Choosing N-representability conditions beyond P, Q and G: two C–N π bonds and one lone pair of malononitrile with its C4–N5 bond stretched to 1.35 Å

Malononitrile (C₃H₂N₂, SMILES N#CCC#N, with its heavy atoms numbered from the left), with its C4–N5 bond stretched from 1.14 to 1.35 Å. Its heavy atoms lie in the xy plane. We keep 6 electrons in 5 localized RHF/6-31G orbitals, and freeze the other 28. Filled in the mean field: 1 = sp(N5), 2 = π(C4–N5), 3 = πz(C4–N5). Empty: 4 = π*(C4–N5), 5 = πz*(C4–N5).

H = Σ h_pq E_pq + ½ Σ (pq|rs)(E_pq E_rs − δ_qr E_ps), where E_pq = a_p†a_q + b_p†b_q, and a and b annihilate up and down electrons. Our bounds are for this finite model, defined by these rounded integrals, with h_pq = h_qp, (pq|rs) = (qp|rs) = (rs|pq) and all others zero. All energies are in millihartree.
h11 = −3285, h22 = −2706, h33 = −2721, h44 = −2464, h55 = −2433, h24 = 420, h35 = 417
(11|11) = 759, (11|22) = 471, (11|33) = 478, (11|44) = 483, (11|55) = 474, (22|22) = 484, (22|33) = 448, (22|44) = 497, (22|55) = 458, (33|33) = 487, (33|44) = 461, (33|55) = 494, (44|44) = 534, (44|55) = 490, (55|55) = 530
(12|12) = 53, (13|13) = 55, (14|14) = 62, (15|15) = 59, (23|23) = 19, (24|24) = 164, (25|25) = 15, (34|34) = 15, (35|35) = 161, (45|45) = 21
(11|24) = −184, (11|35) = −184, (22|24) = −36, (22|35) = −32, (33|24) = −37, (33|35) = −43, (44|24) = −15, (44|35) = −15, (55|24) = −9, (55|35) = −9
(12|14) = −56, (13|15) = −56, (23|25) = −2, (23|34) = −3, (23|45) = 18, (24|35) = 132, (25|34) = 15, (25|45) = 1

How cheaply can we bound the energy E of the lowest singlet to within 0.7? The variational 2-RDM (two-electron reduced density matrix) lower bound, or bootstrap, is a semidefinite program. Its unknowns are the one- and two-body moments (expectation values), and it minimizes ⟨H⟩ under conditions that the true state meets. The moments that it finds, the minimizer, need not be those of any state. They can be taken real, and averaged over spin rotations and the changes of orbitals' signs that leave H unchanged. We start with the sum rules ⟨N⟩ = 6, ⟨E_pq N⟩ = 6⟨E_pq⟩ and ⟨S²⟩ = 0, and with ⟨O†O⟩ ≥ 0 for every O that removes two electrons (the P condition), adds two (Q) or moves one (G). At each step we try further conditions, going on to larger ones, up to a limit, if none gains much. We shortlist them by their results, and from that list keep the cheapest that meets the target, or else the cheapest that gains at least three quarters as much as the best.

For orbital 1, say, α1 = a1†a1, β1 = b1†b1, α1′ = 1 − α1, n1 = E11, m1 = 2 − n1, S1 is its spin, and z1, s1 and d1 project on zero, single and double occupation. A configuration lists the number of electrons in each orbital. The upper bound comes from a truncated configuration-interaction (CI) trial state, here CI in the configurations 22200, 21111, 20220, 22002, 20022, 02220, 02202, 22101, 22020, 20202, 01212 and 02121, at −10468.46. Its main configurations, with their weights rounded down, are 22200 90.0%, 21111 3.3%, 20220 2.9%, 22002 2.7%, 20022 0.47%, 02220 0.13%. We build several such states with the help of full CI, which is affordable here, and pick one with a small error. Full CI also guides the search, by showing how much is left to gain. Numbers are computed in floating point unless they are called proved. Proved bounds are rounded outwards. Unproved energies and gains can be off by 1 in their last digit, as we round them so that they add up. Working uses the printed numbers, an expectation value given without working uses the unrounded moments, and a 0 may be a small number rounded.

Step 1. P, Q and G give −10473.78, which leaves a gap of 5.32. We show a few of the moments, rounded, in units of 10⁻⁴. We mostly pick ones that differ a lot from the trial state's, or that a test below depends on.
moment | meaning | trial state | minimizer
d5 | πz*(C4–N5) doubly occupied | 340 | 389
m2 | holes in π(C4–N5) | 1023 | 1133
n4 | electrons in π*(C4–N5) | 1054 | 1174
z2 | π(C4–N5) empty | 345 | 391
S2·S3 | spin correlation of π(C4–N5) and πz(C4–N5) | −137 | −166
S2·S5 | spin correlation of π(C4–N5) and πz*(C4–N5) | 80 | 105
E42E53 | electrons from π(C4–N5) to π*(C4–N5) and from πz(C4–N5) to πz*(C4–N5) | −3365 | −3739
Against the trial state, the minimizer changes the terms of H that move no electrons by +8.7. Among the others, it saves most on moving two electrons from π(C4–N5) and πz(C4–N5) to π*(C4–N5) and πz*(C4–N5) (−9.5), then a pair from π(C4–N5) to π*(C4–N5) (−4.2), then a pair from πz(C4–N5) to πz*(C4–N5) (−4.0).

To find the numbered tests, we scan thousands of simple inequalities at the minimizer, and pick a few that it breaks, favouring short ones with a large estimated gain.

(1) The spin of π(C4–N5) can couple to πz*(C4–N5) only while that holds one electron, and S2·S5 is −¾ in a singlet and ¼ in a triplet. So S2·S5 ≤ ¼ s5.
⟨¼ s5 − S2·S5⟩ = ¼(351) − 105 = −17.25, which is impossible. The trial state gives 5.5. Mixing in 17.25/22.75 ≈ 76% of the trial state would repair it, so alone it can close at most that much of the gap.

(2) The spin of π(C4–N5) can't pair fully with πz(C4–N5) and π*(C4–N5) at once. They have spin j ≤ 1, and its product with a spin ½ is at least −(j + 1)/2. So S2·(S3 + S4) ≥ −s2.
⟨s2 + S2·S3 + S2·S4⟩ = 352 + (−166) + (−206) = −20, which is impossible. The trial state gives 3.4. So alone it can close at most 20/23.4 ≈ 85% of the gap.

Erdahl's T1 condition is ⟨O†O + OO†⟩ ≥ 0 for any sum O of products of three annihilators. The three-body terms cancel. T2 is like T1, but for products of a creator followed by two annihilators. T2′ extends T2 by letting each of its two squares add its own single annihilators, on any of the same orbitals, to O. Braces limit O to some orbitals. Three sets in braces give the orbitals for each of O's three factors. We can ask that a few orbitals have a positive reduced density matrix, with only the electron numbers and spins that the other orbitals can complete. Its higher moments are new unknowns, shared with any other condition on those orbitals.
A condition's cost is its number of Lagrange multipliers: one for an equation or inequality, and r(r + 1)/2 for each spin block with r rows, which makes 1000 for P, Q and G. Its least eigenvalue is that of its matrix at the current minimizer, in the moments' units, with a row for each distinct product of operators. Its gain is the rise in the bound when we add it and solve again. A density matrix has a row for each allowed state. Higher moments are chosen to make the least eigenvalue as large as possible, even where kept conditions share them.
To search for good orbitals for a type of condition, we estimate the gains of many choices, solve with up to three of the most promising, and list the best. Other candidates may just take the orbitals of a numbered test. In all we solve with 23 conditions, and list 11.
condition | cost | least eigenvalue | gain
(2) alone | 1 | – | 0.03
(1) alone | 1 | – | 0.03
(1) for every choice of orbitals | 20 | – | 0.11
(2) for every choice of orbitals | 30 | – | 0.11
T1 on {1,3,5} | 37 | −15 | 0.06
T1 on {2,3}{4,5}{4,5} | 39 | −35 | 0.38
T2 on {1,3} | 39 | −3.9 | 0.01
T2′ on {2}†{5}{3,5} | 46 | −22 | 0.05
T1 on {2,3,4,5} | 220 | −49 | 0.67
density matrices of {1,3,5}, {2,3,4} and {2,3,5} | 273 | −3.2 | 0.68
T2′ on {2,3,5}†{5}{3,4,5} | 297 | −34 | 0.76
We keep T1 on {2,3,4,5}, and the gap falls to 4.65.

Step 2.
moment | meaning | trial state | minimizer
m3n5 | holes in πz(C4–N5) times electrons in πz*(C4–N5) | 1626 | 1730
S2·S4 | spin correlation of π(C4–N5) and π*(C4–N5) | −192 | −230
S3·S5 | spin correlation of πz(C4–N5) and πz*(C4–N5) | −198 | −236
E51² | a pair from sp(N5) to πz*(C4–N5) | −689 | −880
E42E53 | electrons from π(C4–N5) to π*(C4–N5) and from πz(C4–N5) to πz*(C4–N5) | −3365 | −3785

(3) This tests the amplitude for moving a pair from sp(N5) to πz*(C4–N5) with the T1 operators u = a3a5b5, v = a2b4a5 and w = a1b1a3, writing (u,v) for ⟨u†v + vu†⟩.
(u,u) = ⟨α3α5β5 + α3′α5′β5′⟩ = ⟨α3′ − α3′α5 − α3′β5 + α5β5⟩ = 526 − 511 − 354 + 352 = 13
(v,v) = ⟨α2β4α5 + α2′β4′α5′⟩ = ⟨α2′ − α2′β4 − α2′α5 + β4α5⟩ = 543 − 375 − 92 + 190 = 266
(w,w) = ⟨α1β1α3 + α1′β1′α3′⟩ = ⟨1 − α1′ − β1′ − α3′ + α1′β1′ + α1′α3′ + β1′α3′⟩ = 10000 − 46 − 46 − 526 + 46 + 10 + 9 = 9447
(u,v) = ⟨−a3†b5†b4a2⟩ = 38
(u,w) = ⟨a5†b5†b1a1⟩ = −440
(v,w) = 0
For O = 20u − 3v + w, (O,O) = 400(13) + 9(266) + 9447 − 120(38) + 40(−440) − 6(0) = −5119, which is impossible. The trial state gives 1898.

We solve with 23 conditions, and list 12.
condition | cost | least eigenvalue | gain
(3) with any coefficients | 6 | −13 | 0.05
T2 on {1,3} | 39 | −2.4 | 0.00
T2′ on {2,3}†{5}{2,3} | 115 | −7.8 | 0.06
T1 on {1,5}{2,3}{1,4,5} | 157 | −13 | 0.07
T1 on {1,3,4,5} | 220 | −12 | 0.06
density matrices of {1,2,4}, {1,3,5} and {2,3,4} | 273 | −1.6 | 0.54
T2′ on {2,3,5}†{5}{3,4,5} | 297 | −24 | 0.46
T2 on {2,4,5}†{2,3}{4,5} | 378 | −14 | 0.46
T2 on {2,3,5} | 423 | −8.8 | 0.09
T2′ on {1,3,5} | 606 | −6.1 | 0.08
T2′ on {2,3,5}†{3,4,5}{3,4,5} | 675 | −29 | 1.66
all of T1 | 875 | −23 | 0.69
We keep T2′ on {2,3,5}†{3,4,5}{3,4,5}, and the gap falls to 2.99.

Step 3.
moment | meaning | trial state | minimizer
n4 | electrons in π*(C4–N5) | 1054 | 1131
m1n4 | holes in sp(N5) times electrons in π*(C4–N5) | 65 | 142
m2n4 | holes in π(C4–N5) times electrons in π*(C4–N5) | 1699 | 1809
m3n5 | holes in πz(C4–N5) times electrons in πz*(C4–N5) | 1626 | 1668
E42E53 | electrons from π(C4–N5) to π*(C4–N5) and from πz(C4–N5) to πz*(C4–N5) | −3365 | −3533

(4) This tests the amplitude for moving two electrons from πz(C4–N5) and π*(C4–N5) to π(C4–N5) and πz*(C4–N5) with the T1 operators u = a3a5b5, v = a2b4a5, w = a3a4b4 and x = a1b1a3.
(u,u) = ⟨α3α5β5 + α3′α5′β5′⟩ = ⟨α3′ − α3′α5 − α3′β5 + α5β5⟩ = 23
(v,v) = ⟨α2β4α5 + α2′β4′α5′⟩ = ⟨α2′ − α2′β4 − α2′α5 + β4α5⟩ = 231
(w,w) = ⟨α3α4β4 + α3′α4′β4′⟩ = ⟨α3′ − α3′α4 − α3′β4 + α4β4⟩ = 683
(x,x) = ⟨α1β1α3 + α1′β1′α3′⟩ = ⟨1 − α1′ − β1′ − α3′ + α1′β1′ + α1′α3′ + β1′α3′⟩ = 9459
(u,v) = ⟨−a3†b5†b4a2⟩ = 46
(u,w) = ⟨a5†b5†b4a4⟩ = 73
(u,x) = ⟨a5†b5†b1a1⟩ = −415
(v,w) = ⟨−a2†a5†a4a3⟩ = 388
(v,x) = 0
(w,x) = ⟨a4†b4†b1a1⟩ = −469
For O = 16u − 14v + 7w + x, (O,O) = 256(23) + 196(231) + 49(683) + 9459 − 448(46) + 224(73) + 32(−415) − 196(388) − 28(0) + 14(−469) = −6060, which is impossible. The trial state gives 2049. So alone it can close at most 6060/8109 ≈ 75% of the gap.

We solve with 20 conditions, and list 10.
condition | cost | least eigenvalue | gain
(4) alone | 1 | – | 0.07
T1 on {2,3}{1,4,5}{1,4,5} | 192 | −16 | 0.09
density matrices of {1,2,4}, {2,3,4}, {2,4,5} and {3,4,5} | 364 | −1.2 | 0.06
T2 on {1,2,4} | 423 | −2.6 | 0.01
density matrix of {2,3,4,5} | 475 | −3.9 | 2.55
T2 on {2,3,4}†{2,4}{2,3,5} | 681 | −13 | 0.14
all of T1 | 875 | −22 | 0.20
T2′ on {2,3,4,5}†{4,5}{2,4,5} | 898 | −22 | 0.46
T2 on {2,3,4,5} | 2380 | −24 | 0.26
T2′ on {2,3,4,5} | 2928 | −45 | 0.95
We keep the density matrix of {2,3,4,5}, and the gap falls to 0.44.

These three additions cost 1370, and meet the target. Leaving out each addition in turn would lose 0.00, 0.00 and 2.55. So T2′ on {2,3,5}†{3,4,5}{3,4,5}, the costliest that the target can spare, could now be dropped, which would save 675 and leave a gap of 0.44. For comparison, P, Q and G would leave 3.96 with all of T1 at a cost of 875, or 1.74 with all of T2′ at a cost of 10455.

For the conditions that we kept, the Lagrange multipliers write H as a constant plus terms with nonnegative expectation values (a sum-of-squares certificate, too long to print). Rounding them and the trial state, checking in exact arithmetic and rounding the result outwards proves −10468.90 ≤ E ≤ −10468.46.
Evaluating the certificate in the trial state shows where the remaining gap is, rounded so as to add up: 0.13 in P, 0.14 in Q and 0.17 in the density matrix of {2,3,4,5}. The other conditions have under 0.01 each. Full CI gives −10468.62, so 0.16 of the gap is the trial state's own error.